Testing the correlations of five spins 1/2

Let Cᵢⱼ = 4⟨Sᵢ·Sⱼ⟩, with ħ = 1. Does any state have these values?
  (a) C₁₂ = −0.3, C₁₃ = −1.1, C₁₄ = 0, C₁₅ = −0.1, C₂₃ = −0.1, C₂₄ = −0.9, C₂₅ = −2, C₃₄ = −1.8, C₃₅ = −0.5, C₄₅ = −0.2
  (b) C₁₂ = −0.9, C₁₃ = 0.9, C₁₄ = −1.4, C₁₅ = −1.2, C₂₃ = −0.9, C₂₄ = 0.3, C₂₅ = 0, C₃₄ = −1.3, C₃₅ = −0.6, C₄₅ = −0.5
  (c) C₁₂ = −1, C₁₃ = −1.3, C₁₄ = −0.7, C₁₅ = −0.6, C₂₃ = −0.6, C₂₄ = −0.8, C₂₅ = −1.4, C₃₄ = −0.9, C₃₅ = −1, C₄₅ = −0.8
  (d) C₁₂ = −2.3, C₁₃ = −0.1, C₁₄ = −0.6, C₁₅ = 0, C₂₃ = 0.1, C₂₄ = −0.1, C₂₅ = −0.3, C₃₄ = −2.2, C₃₅ = −0.7, C₄₅ = 0.1

(a) Each lies in a pair's range, [−3, 1]. The total spin S of a group fixes Σ Sᵢ·Sⱼ over its pairs at [S(S+1) − Σ s(s+1)]/2, and two groups with largest spins a ≥ b have a scalar product of at least −b(a + 1). So sums of C have floors, which the tables test on each group of sites.

For three sites, the sum over all pairs is at least 4·(3/4 − 3·(3/4))/2, at S = 1/2. The sum from each site in turn to the rest, such as C₁₂ + C₁₃, is at least 4·(−1/2)·2.
sites | all pairs ≥ −3 | each site with the rest ≥ −4
1 2 3 | −1.5 | −1.4, −0.4, −1.2
1 2 4 | −1.2 | −0.3, −1.2, −0.9
1 2 5 | −2.4 | −0.4, −2.3, −2.1
1 3 4 | −2.9 | −1.1, −2.9, −1.8
1 3 5 | −1.7 | −1.2, −1.6, −0.6
1 4 5 | −0.3 | −0.1, −0.2, −0.3
2 3 4 | −2.8 | −1, −1.9, −2.7
2 3 5 | −2.6 | −2.1, −0.6, −2.5
2 4 5 | −3.1 | −2.9, −1.1, −2.2
3 4 5 | −2.5 | −2.3, −2, −0.7

So no state has them: C₂₄ + C₂₅ + C₄₅ = −0.9 − 2 − 0.2 = −3.1 is 3.3% beyond its floor.

(b) Each lies in a pair's range, [−3, 1].

sites | all pairs ≥ −3 | each site with the rest ≥ −4
1 2 3 | −0.9 | 0, −1.8, 0
1 2 4 | −2 | −2.3, −0.6, −1.1
1 2 5 | −2.1 | −2.1, −0.9, −1.2
1 3 4 | −1.8 | −0.5, −0.4, −2.7
1 3 5 | −0.9 | −0.3, 0.3, −1.8
1 4 5 | −3.1 | −2.6, −1.9, −1.7
2 3 4 | −1.9 | −0.6, −2.2, −1
2 3 5 | −1.5 | −0.9, −1.5, −0.6
2 4 5 | −0.2 | 0.3, −0.2, −0.5
3 4 5 | −2.4 | −1.9, −1.8, −1.1

So no state has them: C₁₄ + C₁₅ + C₄₅ = −1.4 − 1.2 − 0.5 = −3.1 is 3.3% beyond its floor.

(c) Each lies in a pair's range, [−3, 1].

sites | all pairs ≥ −3 | each site with the rest ≥ −4
1 2 3 | −2.9 | −2.3, −1.6, −1.9
1 2 4 | −2.5 | −1.7, −1.8, −1.5
1 2 5 | −3 | −1.6, −2.4, −2
1 3 4 | −2.9 | −2, −2.2, −1.6
1 3 5 | −2.9 | −1.9, −2.3, −1.6
1 4 5 | −2.1 | −1.3, −1.5, −1.4
2 3 4 | −2.3 | −1.4, −1.5, −1.7
2 3 5 | −3 | −2, −1.6, −2.4
2 4 5 | −3 | −2.2, −1.6, −2.2
3 4 5 | −2.7 | −1.9, −1.7, −1.8

For four sites, the sum over all pairs is at least 4·(0 − 4·(3/4))/2, at S = 0. The sum from each site in turn to the rest, such as C₁₂ + C₁₃ + C₁₄, is at least 4·(−1/2)·(5/2). The three ways of splitting them into two pairs give sums such as C₁₃ + C₁₄ + C₂₃ + C₂₄, of at least 4·(−1)·2.
sites | all pairs ≥ −6 | each site with the rest ≥ −5 | two against two ≥ −8
1 2 3 4 | −5.3 | −3, −2.4, −2.8, −2.4 | −3.4, −3.2, −4
1 2 3 5 | −5.9 | −2.9, −3, −2.9, −3 | −3.9, −3.2, −4.7
1 2 4 5 | −5.3 | −2.3, −3.2, −2.3, −2.8 | −3.5, −3.2, −3.9
1 3 4 5 | −5.3 | −2.6, −3.2, −2.4, −2.4 | −3.2, −3.6, −3.8
2 3 4 5 | −5.5 | −2.8, −2.5, −2.5, −3.2 | −4.1, −3.7, −3.2

For five sites, the sum over all pairs is at least 4·(3/4 − 5·(3/4))/2, at S = 1/2. The sum from each site in turn to the rest, such as C₁₂ + C₁₃ + C₁₄ + C₁₅, is at least 4·(−1/2)·3.
sites | all pairs ≥ −6 | each site with the rest ≥ −6
1 2 3 4 5 | −9.1 | −3.6, −3.8, −3.8, −3.2, −3.8

So no state has them: C₁₂ + C₁₃ + C₁₄ + C₁₅ + C₂₃ + C₂₄ + C₂₅ + C₃₄ + C₃₅ + C₄₅ = −1 − 1.3 − 0.7 − 0.6 − 0.6 − 0.8 − 1.4 − 0.9 − 1 − 0.8 = −9.1 is 52% beyond its floor.

(d) Each lies in a pair's range, [−3, 1].

sites | all pairs ≥ −3 | each site with the rest ≥ −4
1 2 3 | −2.3 | −2.4, −2.2, 0
1 2 4 | −3 | −2.9, −2.4, −0.7
1 2 5 | −2.6 | −2.3, −2.6, −0.3
1 3 4 | −2.9 | −0.7, −2.3, −2.8
1 3 5 | −0.8 | −0.1, −0.8, −0.7
1 4 5 | −0.5 | −0.6, −0.5, 0.1
2 3 4 | −2.2 | 0, −2.1, −2.3
2 3 5 | −0.9 | −0.2, −0.6, −1
2 4 5 | −0.3 | −0.4, 0, −0.2
3 4 5 | −2.8 | −2.9, −2.1, −0.6

sites | all pairs ≥ −6 | each site with the rest ≥ −5 | two against two ≥ −8
1 2 3 4 | −5.2 | −3, −2.3, −2.2, −2.9 | −0.7, −5, −4.7
1 2 3 5 | −3.3 | −2.4, −2.5, −0.7, −1 | −0.3, −2.9, −3.4
1 2 4 5 | −3.2 | −2.9, −2.7, −0.6, −0.2 | −1, −2.3, −3.1
1 3 4 5 | −3.5 | −0.7, −3, −2.7, −0.6 | −3.5, −2.2, −1.3
2 3 4 5 | −3.1 | −0.3, −2.8, −2.2, −0.9 | −3.3, −2.3, −0.6

sites | all pairs ≥ −6 | each site with the rest ≥ −6
1 2 3 4 5 | −6.1 | −3, −2.6, −2.9, −2.8, −0.9

So no state has them: C₁₂ + C₁₃ + C₁₄ + C₁₅ + C₂₃ + C₂₄ + C₂₅ + C₃₄ + C₃₅ + C₄₅ = −2.3 − 0.1 − 0.6 + 0.1 − 0.1 − 0.3 − 2.2 − 0.7 + 0.1 = −6.1 is 1.7% beyond its floor.